# Selected configuration interaction with a rigorous bound on everything left out: 4 electrons in 4 orbitals of the cation C=B[CH2+] with its C3–H7 bond stretched to 1.65 Å

The cation C₂H₄B⁺ (SMILES C=B[CH2+], with its heavy atoms numbered from the left), with its C3–H7 bond stretched from 1.09 to 1.65 Å. Bond lengths in Å: C1–B, B–C3 1.43. We keep 4 electrons in 4 localized RHF/def2-SVP orbitals, and freeze the other 16. Filled in the mean field: 1 = σ(B–C3), 2 = π(C1–B–C3). Empty: 3 = π*(C1–B), 4 = σ*(B–C3). The exchange integrals (pq|pq) listed below are rounded up, to keep the repulsion positive.

H = Σ h_pq E_pq + ½ Σ (pq|rs) (E_pq E_rs − δ_qr E_ps), where E_pq = a†_p↑ a_q↑ + a†_p↓ a_q↓. It is defined by these rounded integrals, in units of 5 millihartree, with h_pq = h_qp and (pq|rs) = (qp|rs) = (rs|pq). Any others are zero.
h11 = −504, h22 = −340, h33 = −250, h44 = −263, h14 = 8, h23 = 40
(11|11) = 142, (11|22) = 80, (11|33) = 60, (11|44) = 126, (22|22) = 73, (22|33) = 72, (22|44) = 79, (33|33) = 101, (33|44) = 62, (44|44) = 123
(12|12) = 9, (13|13) = 4, (14|14) = 26, (23|23) = 20, (24|24) = 5, (34|34) = 3
(11|14) = −12, (11|23) = −21, (22|14) = 3, (22|23) = −4, (33|14) = 8, (33|23) = 17, (44|14) = −9, (44|23) = −19
(12|13) = −5, (12|24) = 2, (12|34) = −3, (13|24) = −2, (13|34) = 3, (14|23) = −1, (24|34) = −3

Proved bounds are rounded outwards, and the gaps between them come from the printed numbers. Means, estimates and other approximate numbers below are rounded one at a time, so a list of them can miss its exact total in the last digit, and one that shows as zero may just be small.

Let E be the lowest energy of 4 electrons with total spin 0. Diagonalizing H among a few configurations gives an upper bound, and second-order perturbation theory estimates what the others add. The aim is to turn that estimate into a lower bound, without using any matrix element between two of the others. Write n1 = E_11, T12 = E_12 + E_21 and so on.

## A cheap bound that depends only on the occupations

Let δn = n − (2, 2, 0, 0), and let X_pq be δn_p for p = q and T_pq for p < q. Let W = ½ Σ (pq|rs) X_pq X_rs, summed over p ≤ q and r ≤ s. Then H − W is a one-electron operator, which is h plus the mean field's Hartree potential, less its Hartree energy and the self-interaction ½ Σ (pr|rq) E_pq:
H − W = −1226 − 150.5 δn1 − 87.5 δn2 − 50 δn3 + 68.5 δn4 − 2 T14 − 12.5 T23
Completing the square on each T in W leaves a screened repulsion between the δn alone. Rounded, with its diagonal lowered until an exact Cholesky factorization shows that W − W′ is a sum of squares, it is
W′ = 55.5 δn1² + 35 δn2² + 41 δn3² + 49.5 δn4² + 77 δn1 δn2 + 82 δn1 δn3 + 101 δn1 δn4 + 74 δn2 δn3 + 76 δn2 δn4 + 82 δn3 δn4
Squaring a_p ± a_q and its adjoint shows that ±T_pq is at most n_p + n_q, at most 4 − n_p − n_q, and so at most 2. Bound each T in H − W by the first of these if the mean field puts fewer than two electrons in p and q, by the second if it puts more, and otherwise by 2. Then H ≥ M, where
M = −1255 − 150.5 δn1 − 87.5 δn2 − 50 δn3 + 68.5 δn4 + W′

From here on, write the occupations in a row, and measure energies from that of the mean-field determinant 2200, which is −1171. M is −84 there, so it is a poor bound by itself. But it is positive for most occupations, and only three of the 19 ways to occupy the orbitals with this spin have M ≤ 0:
2200: −84, 2110: −44.5, 2020: −1

## Completing the square on the coupling

Let P project on some chosen occupations, with all their spin couplings, and Q on the rest. Take an energy L below the M of all the rest, and let D = Q (M − L) Q and C = Q H P. Then
H − L = (D + C)† D⁻¹ (D + C) + Q (H − M) Q + [P (H − L) P − C† D⁻¹ C].
The first two terms are nonnegative, so E ≥ L whenever the small matrix in brackets is. That matrix is second-order perturbation theory, with M in its denominators in place of the true energies. In each round below, the matrix in brackets was checked to be positive in exact arithmetic, and the upper bound, which is the lowest eigenvalue of PHP rounded up, was checked too. We stop if the two bounds differ by less than 1 millihartree plus 12% of the upper bound's size. Start with P as the occupations just listed.

## Round 1

P has three states. The upper bound is −3.24, and the highest L that works is −5.27. The lowest eigenvector x of the matrix in brackets has its main weights of about 0.97 on 2200 and 0.02 on 2020.
For the main occupations outside P, the table shows the length v of the part of Hx that has them, the mean energy H̄ of that part, and how much it lowers the energy of x in perturbation theory and in the bound. The table has up to ten of them, those for which its last column is largest.

| occupations | v | H̄ | M | v²/(H̄ − L) | v²/(M − L) |
| --- | --- | --- | --- | --- | --- |
| 2002 | 4.15 | 354.0 | 262 | 0.05 | 0.06 |
| 1201 | 0.07 | 253.0 | 139 | 0.00 | 0.00 |
| 1111 | 4.13 | 257.5 | 179.5 | 0.06 | 0.09 |
| 1021 | 1.96 | 394.0 | 224 | 0.01 | 0.02 |
| 0220 | 3.08 | 413.0 | 175 | 0.02 | 0.05 |
| 0202 | 25.62 | 467.0 | 370 | 1.39 | 1.75 |
| 0112 | 1.94 | 544.0 | 411.5 | 0.01 | 0.01 |
| 0022 | 4.00 | 611.0 | 457 | 0.03 | 0.03 |

Summed over everything outside P, with unrounded values, the energy of x is lowered by about 1.57 in perturbation theory and by 2.02 in the bound.
In the table, the difference is largest for 0202, so move that into P.

## Round 2

P has four states. The upper bound is −4.63, and the highest L that works is −4.92. The lowest eigenvector x of the matrix in brackets has its main weights of about 0.97 on 2200 and 0.02 on 2020.

Summed over everything outside P, with unrounded values, the energy of x is lowered by about 0.19 in perturbation theory and by 0.28 in the bound.
The two bounds are now close, so stop here.

## Result

So −1175.92 ≤ E ≤ −1175.63 is proved for this Hamiltonian. The window is 0.29 wide (about 1.4 millihartree), against the 4.63 by which the upper bound lies below the mean-field determinant. Diagonalizing in floating point gives E ≈ −1175.83, which isn't part of the proof.

# The same method for one C=N bond and one C–H σ bond of formaldoxime

Formaldoxime (CH₃NO, SMILES C=NO). Bond lengths in Å: C–N 1.26; C–H5 1.08. We keep 6 electrons in 6 localized RHF/cc-pVDZ orbitals, and freeze the other 18. Filled in the mean field: 1 = σ(C–N), 2 = π(C–N), 3 = σ(C–H5). Empty: 4 = σ*(C–H5), 5 = π*(C–N), 6 = σ*(C–N). The exchange integrals (pq|pq) listed below are rounded up, to keep the repulsion positive.

H = Σ h_pq E_pq + ½ Σ (pq|rs) (E_pq E_rs − δ_qr E_ps), where E_pq = a†_p↑ a_q↑ + a†_p↓ a_q↓. It is defined by these rounded integrals, in millihartree, with h_pq = h_qp and (pq|rs) = (qp|rs) = (rs|pq). Any others are zero.
h11 = −3848, h22 = −2808, h33 = −2989, h44 = −2077, h55 = −2512, h66 = −2356, h13 = −123, h14 = −29, h25 = −38, h34 = −340, h36 = −108, h46 = −43
(11|11) = 853, (11|22) = 583, (11|33) = 416, (11|44) = 424, (11|55) = 561, (11|66) = 736, (22|22) = 511, (22|33) = 380, (22|44) = 375, (22|55) = 507, (22|66) = 546, (33|33) = 709, (33|44) = 644, (33|55) = 411, (33|66) = 444, (44|44) = 640, (44|55) = 406, (44|66) = 448, (55|55) = 532, (55|66) = 555, (66|66) = 699
(12|12) = 76, (13|13) = 13, (14|14) = 16, (15|15) = 27, (16|16) = 160, (23|23) = 17, (24|24) = 12, (25|25) = 153, (26|26) = 33, (34|34) = 153, (35|35) = 26, (36|36) = 24, (45|45) = 19, (46|46) = 25, (56|56) = 43
(11|13) = −2, (11|14) = −7, (11|16) = −65, (11|25) = −53, (11|34) = 102, (11|36) = 40, (11|46) = 6, (22|13) = 3, (22|14) = −1, (22|16) = −36, (22|25) = −44, (22|34) = 75, (22|36) = 24, (22|46) = 4, (33|13) = 21, (33|14) = 26, (33|16) = 73, (33|25) = 98, (33|34) = 10, (33|36) = 2, (33|46) = 17, (44|13) = 14, (44|14) = 19, (44|16) = 78, (44|25) = 93, (44|34) = −4, (44|36) = −1, (44|46) = 11, (55|13) = 2, (55|14) = −1, (55|16) = −25, (55|25) = −28, (55|34) = 89, (55|36) = 18, (66|14) = −5, (66|16) = −38, (66|25) = −27, (66|34) = 109, (66|36) = 28
(12|15) = −12, (12|23) = 10, (12|24) = 7, (12|26) = −2, (12|35) = 18, (12|45) = 13, (12|56) = 51, (13|14) = 13, (13|16) = 13, (13|25) = 10, (13|34) = 7, (13|36) = 12, (13|46) = 13, (14|16) = 4, (14|25) = 5, (14|34) = −2, (14|36) = 12, (14|46) = 17, (15|23) = 7, (15|24) = 6, (15|26) = 28, (15|35) = 5, (15|45) = 5, (15|56) = −5, (16|25) = 119, (16|34) = 33, (16|36) = −9, (16|46) = −6, (23|24) = 11, (23|26) = 10, (23|35) = 20, (23|45) = 15, (23|56) = 8, (24|26) = 7, (24|35) = 14, (24|45) = 13, (24|56) = 6, (25|34) = 34, (25|36) = −11, (25|46) = −5, (26|35) = 8, (26|45) = 7, (26|56) = 1, (34|36) = 8, (34|46) = −10, (35|45) = 19, (35|56) = 14, (36|46) = 19, (45|56) = 10

Let E be the lowest energy of 6 electrons with total spin 0.

## A cheap bound that depends only on the occupations

Let δn = n − (2, 2, 2, 0, 0, 0), and let X_pq be δn_p for p = q and T_pq for p < q. Let W = ½ Σ (pq|rs) X_pq X_rs, summed over p ≤ q and r ≤ s. Then H − W is a one-electron operator, which is h plus the mean field's Hartree potential, less its Hartree energy and the self-interaction ½ Σ (pr|rq) E_pq:
H − W = −12517 − 716.5 δn1 − 261 δn2 − 450 δn3 + 376.5 δn4 + 46 δn5 + 604 δn6 − 90.5 T13 − 5.5 T14 − 15.5 T16 − 11 T25 − 4.5 T36 − 9 T46
Completing the square on each T in W leaves a screened repulsion between the δn alone. Rounded, with its diagonal lowered until an exact Cholesky factorization shows that W − W′ is a sum of squares, it is
W′ = 322 δn1² + 216 δn2² + 300 δn3² + 269.5 δn4² + 226 δn5² + 277 δn6² + 464 δn1 δn2 + 473 δn1 δn3 + 475 δn1 δn4 + 447 δn1 δn5 + 569 δn1 δn6 + 417 δn2 δn3 + 414 δn2 δn4 + 432 δn2 δn5 + 446 δn2 δn6 + 547 δn3 δn4 + 433 δn3 δn5 + 477 δn3 δn6 + 430 δn4 δn5 + 479 δn4 δn6 + 453 δn5 δn6
Squaring a_p ± a_q and its adjoint shows that ±T_pq is at most n_p + n_q, at most 4 − n_p − n_q, and so at most 2. Bound each T in H − W by the first of these if the mean field puts fewer than two electrons in p and q, by the second if it puts more, and otherwise by 2. Then H ≥ M, where
M = −12590 − 626 δn1 − 261 δn2 − 359.5 δn3 + 367.5 δn4 + 46 δn5 + 595 δn6 + W′

From here on, write the occupations in a row, and measure energies from that of the mean-field determinant 222000, which is −11913. M is −677 there, so it is a poor bound by itself. But it is positive for most occupations, and only four of the 141 ways to occupy the orbitals with this spin have M ≤ 0:
222000: −677, 221010: −178.5, 212010: −360, 202020: −23

## Completing the square on the coupling

In each round below, the matrix in brackets was checked to be positive in exact arithmetic, and the upper bound, which is the lowest eigenvalue of PHP rounded up, was checked too. Start with P as the occupations just listed.

## Round 1

P has four states. The upper bound is −30.8, and the highest L that works is −112.4. The lowest eigenvector x of the matrix in brackets has its main weights of about 0.98 on 222000 and 0.02 on 202020.

| occupations | v | H̄ | M | v²/(H̄ − L) | v²/(M − L) |
| --- | --- | --- | --- | --- | --- |
| 220200 | 151.4 | 1771 | 867 | 12.2 | 23.4 |
| 220020 | 22.9 | 1565 | 506 | 0.3 | 0.8 |
| 220002 | 23.7 | 2874 | 1632 | 0.2 | 0.3 |
| 211110 | 53.8 | 1366 | 389.5 | 2.0 | 5.8 |
| 211011 | 30.0 | 1616 | 685.5 | 0.5 | 1.1 |
| 202002 | 26.5 | 1778 | 1223 | 0.4 | 0.5 |
| 200220 | 22.1 | 2504 | 1521 | 0.2 | 0.3 |
| 121101 | 57.3 | 2482 | 1323.5 | 1.3 | 2.3 |
| 112011 | 190.9 | 2039 | 915 | 16.9 | 35.5 |
| 022002 | 158.3 | 2858 | 1885 | 8.4 | 12.5 |

Summed over everything outside P, with unrounded values, the energy of x is lowered by about 43.1 in perturbation theory and by 83.8 in the bound.
In the table, the difference is largest for 220200, 211110, 112011 and 022002, so move those into P.

## Round 2

P has ten states. The upper bound is −68.1, and the highest L that works is −77.1. The lowest eigenvector x of the matrix in brackets has its main weights of about 0.95 on 222000 and 0.03 on 202020.

Summed over everything outside P, with unrounded values, the energy of x is lowered by about 5.2 in perturbation theory and by 9.1 in the bound.
The two bounds are now close, so stop here.

## Result

So −11990.1 ≤ E ≤ −11981.1 is proved for this Hamiltonian. The window is 9.0 millihartree wide, against the 68.1 by which the upper bound lies below the mean-field determinant. Diagonalizing in floating point gives E ≈ −11986.2, which isn't part of the proof.

# The same method for one C=N bond and one C–H σ bond of formaldoxime with its C–H5 bond stretched to 1.50 Å

Formaldoxime (CH₃NO, SMILES C=NO), with its C–H5 bond stretched from 1.08 to 1.50 Å. Bond lengths in Å: C–N 1.26. We keep 6 electrons in 6 localized RHF/cc-pVDZ orbitals, and freeze the other 18. Filled in the mean field: 1 = σ(C–N), 2 = π(C–N), 3 = σ(C–H5). Empty: 4 = σ*(C–H5), 5 = π*(C–N), 6 = σ*(C–N). The exchange integrals (pq|pq) listed below are rounded up, to keep the repulsion positive.

H = Σ h_pq E_pq + ½ Σ (pq|rs) (E_pq E_rs − δ_qr E_ps), where E_pq = a†_p↑ a_q↑ + a†_p↓ a_q↓. It is defined by these rounded integrals, in millihartree, with h_pq = h_qp and (pq|rs) = (qp|rs) = (rs|pq). Any others are zero.
h11 = −3784, h22 = −2750, h33 = −2541, h44 = −2118, h55 = −2437, h66 = −2271, h13 = −86, h14 = −5, h16 = 25, h25 = −7, h34 = −397, h36 = −93, h46 = −64
(11|11) = 852, (11|22) = 585, (11|33) = 376, (11|44) = 397, (11|55) = 561, (11|66) = 736, (22|22) = 514, (22|33) = 343, (22|44) = 351, (22|55) = 508, (22|66) = 548, (33|33) = 573, (33|44) = 553, (33|55) = 367, (33|66) = 393, (44|44) = 576, (44|55) = 377, (44|66) = 414, (55|55) = 532, (55|66) = 556, (66|66) = 700
(12|12) = 78, (13|13) = 13, (14|14) = 17, (15|15) = 28, (16|16) = 159, (23|23) = 13, (24|24) = 11, (25|25) = 154, (26|26) = 33, (34|34) = 160, (35|35) = 20, (36|36) = 19, (45|45) = 18, (46|46) = 24, (56|56) = 42
(11|13) = −5, (11|14) = −17, (11|16) = −62, (11|25) = −51, (11|34) = 116, (11|36) = 35, (11|46) = 16, (22|13) = 1, (22|14) = −7, (22|16) = −35, (22|25) = −44, (22|34) = 88, (22|36) = 21, (22|46) = 9, (33|13) = 20, (33|14) = 26, (33|16) = 58, (33|25) = 78, (33|34) = 11, (33|36) = 4, (33|46) = 11, (44|13) = 15, (44|14) = 22, (44|16) = 66, (44|25) = 80, (44|34) = 1, (44|36) = 3, (44|46) = 8, (55|13) = 2, (55|14) = −6, (55|16) = −24, (55|25) = −27, (55|34) = 102, (55|36) = 15, (55|46) = 4, (66|13) = −2, (66|14) = −12, (66|16) = −37, (66|25) = −27, (66|34) = 123, (66|36) = 23, (66|46) = 7
(12|15) = −11, (12|23) = 8, (12|24) = 4, (12|26) = −2, (12|35) = 16, (12|45) = 14, (12|56) = 51, (13|14) = 13, (13|16) = 14, (13|25) = 11, (13|34) = 11, (13|36) = 10, (13|46) = 13, (14|16) = 11, (14|25) = 11, (14|34) = 1, (14|36) = 10, (14|46) = 15, (15|23) = 7, (15|24) = 6, (15|26) = 28, (15|35) = 4, (15|45) = 4, (15|56) = −5, (16|25) = 119, (16|34) = 35, (16|36) = −9, (16|46) = −10, (23|24) = 10, (23|26) = 8, (23|35) = 15, (23|45) = 13, (23|56) = 6, (24|26) = 7, (24|35) = 12, (24|45) = 12, (24|56) = 4, (25|34) = 36, (25|36) = −10, (25|46) = −10, (26|35) = 6, (26|45) = 5, (26|56) = 1, (34|36) = 6, (34|46) = −3, (35|45) = 17, (35|56) = 12, (36|46) = 18, (45|56) = 10

Let E be the lowest energy of 6 electrons with total spin 0.

## A cheap bound that depends only on the occupations

Let δn = n − (2, 2, 2, 0, 0, 0), and let X_pq be δn_p for p = q and T_pq for p < q. Let W = ½ Σ (pq|rs) X_pq X_rs, summed over p ≤ q and r ≤ s. Then H − W is a one-electron operator, which is h plus the mean field's Hartree potential, less its Hartree energy and the self-interaction ½ Σ (pr|rq) E_pq:
H − W = −11804 − 731.5 δn1 − 267.5 δn2 − 356 δn3 + 81 δn4 + 38 δn5 + 594.5 δn6 − 63.5 T13 − 8 T14 − 12.5 T16 − 14 T25 − 2 T34 − 2 T36 − 16.5 T46
Completing the square on each T in W leaves a screened repulsion between the δn alone. Rounded, with its diagonal lowered until an exact Cholesky factorization shows that W − W′ is a sum of squares, it is
W′ = 297 δn1² + 207 δn2² + 252 δn3² + 256.5 δn4² + 219.5 δn5² + 265 δn6² + 435 δn1 δn2 + 438 δn1 δn3 + 452 δn1 δn4 + 426 δn1 δn5 + 534 δn1 δn6 + 380 δn2 δn3 + 389 δn2 δn4 + 415 δn2 δn5 + 423 δn2 δn6 + 491 δn3 δn4 + 393 δn3 δn5 + 432 δn3 δn6 + 407 δn4 δn5 + 452 δn4 δn6 + 436 δn5 δn6
Squaring a_p ± a_q and its adjoint shows that ±T_pq is at most n_p + n_q, at most 4 − n_p − n_q, and so at most 2. Bound each T in H − W by the first of these if the mean field puts fewer than two electrons in p and q, by the second if it puts more, and otherwise by 2. Then H ≥ M, where
M = −11881 − 668 δn1 − 267.5 δn2 − 292.5 δn3 + 64.5 δn4 + 38 δn5 + 578 δn6 + W′

From here on, write the occupations in a row, and measure energies from that of the mean-field determinant 222000, which is −11203. M is −678 there, so it is a poor bound by itself. But it is positive for most occupations, and only six of the 141 ways to occupy the orbitals with this spin have M ≤ 0:
222000: −678, 221100: −303.5, 221010: −269, 212100: −271.5, 212010: −361, 202020: −21

## Completing the square on the coupling

In each round below, the matrix in brackets was checked to be positive in exact arithmetic, and the upper bound, which is the lowest eigenvalue of PHP rounded up, was checked too. Start with P as the occupations just listed.

## Round 1

P has six states. The upper bound is −31.2, and the highest L that works is −183.7. The lowest eigenvector x of the matrix in brackets has its main weights of about 0.98 on 222000 and 0.02 on 202020.

| occupations | v | H̄ | M | v²/(H̄ − L) | v²/(M − L) |
| --- | --- | --- | --- | --- | --- |
| 220200 | 158.8 | 961 | 106 | 22.0 | 87.0 |
| 220020 | 17.5 | 1255 | 297 | 0.2 | 0.6 |
| 211110 | 57.4 | 1029 | 18.5 | 2.7 | 16.3 |
| 211011 | 25.4 | 1508 | 594.5 | 0.4 | 0.8 |
| 202002 | 27.4 | 1774 | 1209 | 0.4 | 0.5 |
| 200220 | 20.3 | 1699 | 783 | 0.2 | 0.4 |
| 121101 | 61.8 | 2131 | 976.5 | 1.6 | 3.3 |
| 112110 | 20.2 | 1516 | 500 | 0.2 | 0.6 |
| 112011 | 194.1 | 2050 | 935 | 16.9 | 33.7 |
| 022002 | 157.7 | 2872 | 1926 | 8.1 | 11.8 |

Summed over everything outside P, with unrounded values, the energy of x is lowered by about 53.7 in perturbation theory and by 156.7 in the bound.
In the table, the difference is largest for 220200, 211110 and 112011, so move those into P.

## Round 2

P has eleven states. The upper bound is −73.3, and the highest L that works is −96.3. The lowest eigenvector x of the matrix in brackets has its main weights of about 0.93 on 222000, 0.03 on 220200 and 0.03 on 202020.

| occupations | v | H̄ | M | v²/(H̄ − L) | v²/(M − L) |
| --- | --- | --- | --- | --- | --- |
| 220020 | 14.6 | 1255 | 297 | 0.2 | 0.5 |
| 211011 | 26.1 | 1532 | 594.5 | 0.4 | 1.0 |
| 202002 | 32.0 | 1774 | 1209 | 0.5 | 0.8 |
| 200220 | 56.4 | 1699 | 783 | 1.8 | 3.6 |
| 121101 | 45.1 | 2024 | 976.5 | 1.0 | 1.9 |
| 112110 | 17.6 | 1519 | 500 | 0.2 | 0.5 |
| 110211 | 50.4 | 3016 | 1741 | 0.8 | 1.4 |
| 022020 | 20.9 | 1864 | 1096 | 0.2 | 0.4 |
| 022002 | 142.6 | 2872 | 1926 | 6.9 | 10.1 |
| 002022 | 46.5 | 3612 | 2671 | 0.6 | 0.8 |

Summed over everything outside P, with unrounded values, the energy of x is lowered by about 13.7 in perturbation theory and by 23.2 in the bound.
In the table, the difference is largest for 200220, 121101 and 022002, so move those into P.

## Round 3

P has 15 states. The upper bound is −82.8, and the highest L that works is −90.7. The lowest eigenvector x of the matrix in brackets has its main weights of about 0.93 on 222000, 0.03 on 220200 and 0.03 on 202020.

Summed over everything outside P, with unrounded values, the energy of x is lowered by about 4.3 in perturbation theory and by 8.0 in the bound.
The two bounds are now close, so stop here.

## Result

So −11293.7 ≤ E ≤ −11285.8 is proved for this Hamiltonian. The window is 7.9 millihartree wide, against the 82.8 by which the upper bound lies below the mean-field determinant. Diagonalizing in floating point gives E ≈ −11290.0, which isn't part of the proof.

# The same method for one C=N bond and one C–H σ bond of formaldoxime with its C–H5 bond stretched to 2.60 Å

Formaldoxime (CH₃NO, SMILES C=NO), with its C–H5 bond stretched from 1.08 to 2.60 Å. Bond lengths in Å: C–N 1.26. We keep 6 electrons in 6 localized RHF/cc-pVDZ orbitals, and freeze the other 18. Filled in the mean field: 1 = σ(C–N), 2 = π(C–N), 3 = σ(C–H5). Empty: 4 = σ*(C–H5), 5 = π*(C–N), 6 = σ*(C–N). The exchange integrals (pq|pq) listed below are rounded up, to keep the repulsion positive.

H = Σ h_pq E_pq + ½ Σ (pq|rs) (E_pq E_rs − δ_qr E_ps), where E_pq = a†_p↑ a_q↑ + a†_p↓ a_q↓. It is defined by these rounded integrals, in millihartree, with h_pq = h_qp and (pq|rs) = (qp|rs) = (rs|pq). Any others are zero.
h11 = −3683, h22 = −2664, h33 = −1917, h44 = −1979, h55 = −2328, h66 = −2154, h13 = −18, h14 = 15, h16 = 56, h25 = 35, h34 = −480, h36 = −67, h46 = −67
(11|11) = 850, (11|22) = 588, (11|33) = 309, (11|44) = 369, (11|55) = 560, (11|66) = 736, (22|22) = 518, (22|33) = 281, (22|44) = 324, (22|55) = 511, (22|66) = 552, (33|33) = 395, (33|44) = 412, (33|55) = 295, (33|66) = 316, (44|44) = 457, (44|55) = 343, (44|66) = 378, (55|55) = 532, (55|66) = 556, (66|66) = 700
(12|12) = 79, (13|13) = 14, (14|14) = 17, (15|15) = 28, (16|16) = 158, (23|23) = 8, (24|24) = 10, (25|25) = 155, (26|26) = 33, (34|34) = 170, (35|35) = 12, (36|36) = 14, (45|45) = 16, (46|46) = 24, (56|56) = 43
(11|13) = −10, (11|14) = −18, (11|16) = −59, (11|25) = −48, (11|34) = 140, (11|36) = 26, (11|46) = 22, (22|13) = −3, (22|14) = −9, (22|16) = −35, (22|25) = −44, (22|34) = 112, (22|36) = 15, (22|46) = 12, (33|13) = 12, (33|14) = 17, (33|16) = 39, (33|25) = 52, (33|34) = −4, (33|36) = 4, (33|46) = 8, (44|13) = 14, (44|14) = 18, (44|16) = 50, (44|25) = 58, (44|34) = 15, (44|36) = 6, (44|46) = 10, (55|13) = −1, (55|14) = −7, (55|16) = −23, (55|25) = −25, (55|34) = 124, (55|36) = 11, (55|46) = 8, (66|13) = −6, (66|14) = −13, (66|16) = −37, (66|25) = −27, (66|34) = 146, (66|36) = 17, (66|46) = 13
(12|15) = −10, (12|23) = 3, (12|24) = 1, (12|26) = −2, (12|35) = 12, (12|45) = 13, (12|56) = 51, (13|14) = 13, (13|16) = 13, (13|25) = 12, (13|34) = 11, (13|36) = 8, (13|46) = 13, (14|16) = 14, (14|25) = 13, (14|34) = 5, (14|36) = 10, (14|46) = 14, (15|23) = 6, (15|24) = 7, (15|26) = 29, (15|35) = 2, (15|45) = 1, (15|56) = −4, (16|25) = 119, (16|34) = 36, (16|36) = −8, (16|46) = −9, (23|24) = 8, (23|26) = 6, (23|35) = 8, (23|45) = 9, (23|56) = 3, (24|26) = 6, (24|35) = 8, (24|45) = 9, (24|56) = 1, (25|34) = 39, (25|36) = −8, (25|46) = −10, (26|35) = 3, (26|45) = 2, (26|56) = 1, (34|36) = 5, (34|46) = 3, (35|45) = 12, (35|56) = 8, (36|46) = 16, (45|56) = 9

Let E be the lowest energy of 6 electrons with total spin 0.

## A cheap bound that depends only on the occupations

Let δn = n − (2, 2, 2, 0, 0, 0), and let X_pq be δn_p for p = q and T_pq for p < q. Let W = ½ Σ (pq|rs) X_pq X_rs, summed over p ≤ q and r ≤ s. Then H − W is a one-electron operator, which is h plus the mean field's Hartree potential, less its Hartree energy and the self-interaction ½ Σ (pr|rq) E_pq:
H − W = −10852 − 762 δn1 − 291.5 δn2 − 253.5 δn3 − 116 δn4 + 11 δn5 + 568 δn6 − 22 T13 − 7 T14 − 14 T16 − 14.5 T25 − 14 T34 − 2.5 T36 − 11.5 T46
Completing the square on each T in W leaves a screened repulsion between the δn alone. Rounded, with its diagonal lowered until an exact Cholesky factorization shows that W − W′ is a sum of squares, it is
W′ = 269 δn1² + 191 δn2² + 181 δn3² + 211 δn4² + 203 δn5² + 241 δn6² + 395 δn1 δn2 + 356 δn1 δn3 + 395 δn1 δn4 + 383 δn1 δn5 + 484 δn1 δn6 + 316 δn2 δn3 + 344 δn2 δn4 + 384 δn2 δn5 + 386 δn2 δn6 + 382 δn3 δn4 + 323 δn3 δn5 + 352 δn3 δn6 + 356 δn4 δn5 + 395 δn4 δn6 + 397 δn5 δn6
Squaring a_p ± a_q and its adjoint shows that ±T_pq is at most n_p + n_q, at most 4 − n_p − n_q, and so at most 2. Bound each T in H − W by the first of these if the mean field puts fewer than two electrons in p and q, by the second if it puts more, and otherwise by 2. Then H ≥ M, where
M = −10956 − 740 δn1 − 291.5 δn2 − 231.5 δn3 − 127.5 δn4 + 11 δn5 + 556.5 δn6 + W′

From here on, write the occupations in a row, and measure energies from that of the mean-field determinant 222000, which is −10255. M is −701 there, so it is a poor bound by itself. But it is positive for most occupations, and only 16 of the 141 ways to occupy the orbitals with this spin have M ≤ 0:
222000: −701, 221100: −587, 221010: −397.5, 220200: −453, 220110: −270.5, 212100: −479, 212010: −388.5, 211200: −353, 211110: −269.5, 211020: −70, 210210: −130.5, 202200: −141, 202110: −156.5, 202020: −56, 201210: −25.5, 122100: −3.5

## Completing the square on the coupling

In each round below, the matrix in brackets was checked to be positive in exact arithmetic, and the upper bound, which is the lowest eigenvalue of PHP rounded up, was checked too. Start with P as the occupations just listed.

## Round 1

P has 17 states. The upper bound is −98.2, and the highest L that works is −166.8. The lowest eigenvector x of the matrix in brackets has its main weights of about 0.79 on 222000, 0.17 on 220200 and 0.03 on 202020.

| occupations | v | H̄ | M | v²/(H̄ − L) | v²/(M − L) |
| --- | --- | --- | --- | --- | --- |
| 220101 | 12.7 | 1136 | 294 | 0.1 | 0.4 |
| 211011 | 15.0 | 1372 | 473.5 | 0.1 | 0.4 |
| 202002 | 21.3 | 1764 | 1179 | 0.2 | 0.3 |
| 200220 | 99.1 | 1080 | 212 | 7.9 | 25.9 |
| 121101 | 37.9 | 1553 | 739.5 | 0.8 | 1.6 |
| 112110 | 18.7 | 1291 | 333 | 0.2 | 0.7 |
| 112011 | 162.0 | 2039 | 957 | 11.9 | 23.4 |
| 110211 | 91.6 | 2410 | 1223 | 3.3 | 6.0 |
| 022002 | 140.4 | 2884 | 1996 | 6.5 | 9.1 |
| 020202 | 65.4 | 3218 | 2260 | 1.3 | 1.8 |

Summed over everything outside P, with unrounded values, the energy of x is lowered by about 33.4 in perturbation theory and by 71.3 in the bound.
In the table, the difference is largest for 200220 and 112011, so move those into P.

## Round 2

P has 20 states. The upper bound is −117.9, and the highest L that works is −139.1. The lowest eigenvector x of the matrix in brackets has its main weights of about 0.81 on 222000, 0.14 on 220200 and 0.03 on 202020.

| occupations | v | H̄ | M | v²/(H̄ − L) | v²/(M − L) |
| --- | --- | --- | --- | --- | --- |
| 220101 | 12.1 | 1136 | 294 | 0.1 | 0.3 |
| 211011 | 16.1 | 1392 | 473.5 | 0.2 | 0.4 |
| 202002 | 29.9 | 1764 | 1179 | 0.5 | 0.7 |
| 121101 | 37.0 | 1546 | 739.5 | 0.8 | 1.6 |
| 112110 | 19.6 | 1296 | 333 | 0.3 | 0.8 |
| 110211 | 86.8 | 2386 | 1223 | 3.0 | 5.5 |
| 022020 | 19.7 | 1880 | 1157 | 0.2 | 0.3 |
| 022002 | 132.5 | 2884 | 1996 | 5.8 | 8.2 |
| 020202 | 59.7 | 3218 | 2260 | 1.1 | 1.5 |
| 002022 | 42.8 | 3614 | 2733 | 0.5 | 0.6 |

Summed over everything outside P, with unrounded values, the energy of x is lowered by about 13.1 in perturbation theory and by 21.5 in the bound.
In the table, the difference is largest for 121101, 112110, 110211 and 022002, so move those into P.

## Round 3

P has 27 states. The upper bound is −127.7, and the highest L that works is −133.6. The lowest eigenvector x of the matrix in brackets has its main weights of about 0.81 on 222000, 0.14 on 220200 and 0.03 on 202020.

Summed over everything outside P, with unrounded values, the energy of x is lowered by about 3.7 in perturbation theory and by 6.0 in the bound.
The two bounds are now close, so stop here.

## Result

So −10388.6 ≤ E ≤ −10382.7 is proved for this Hamiltonian. The window is 5.9 millihartree wide, against the 127.7 by which the upper bound lies below the mean-field determinant. Diagonalizing in floating point gives E ≈ −10386.4, which isn't part of the proof.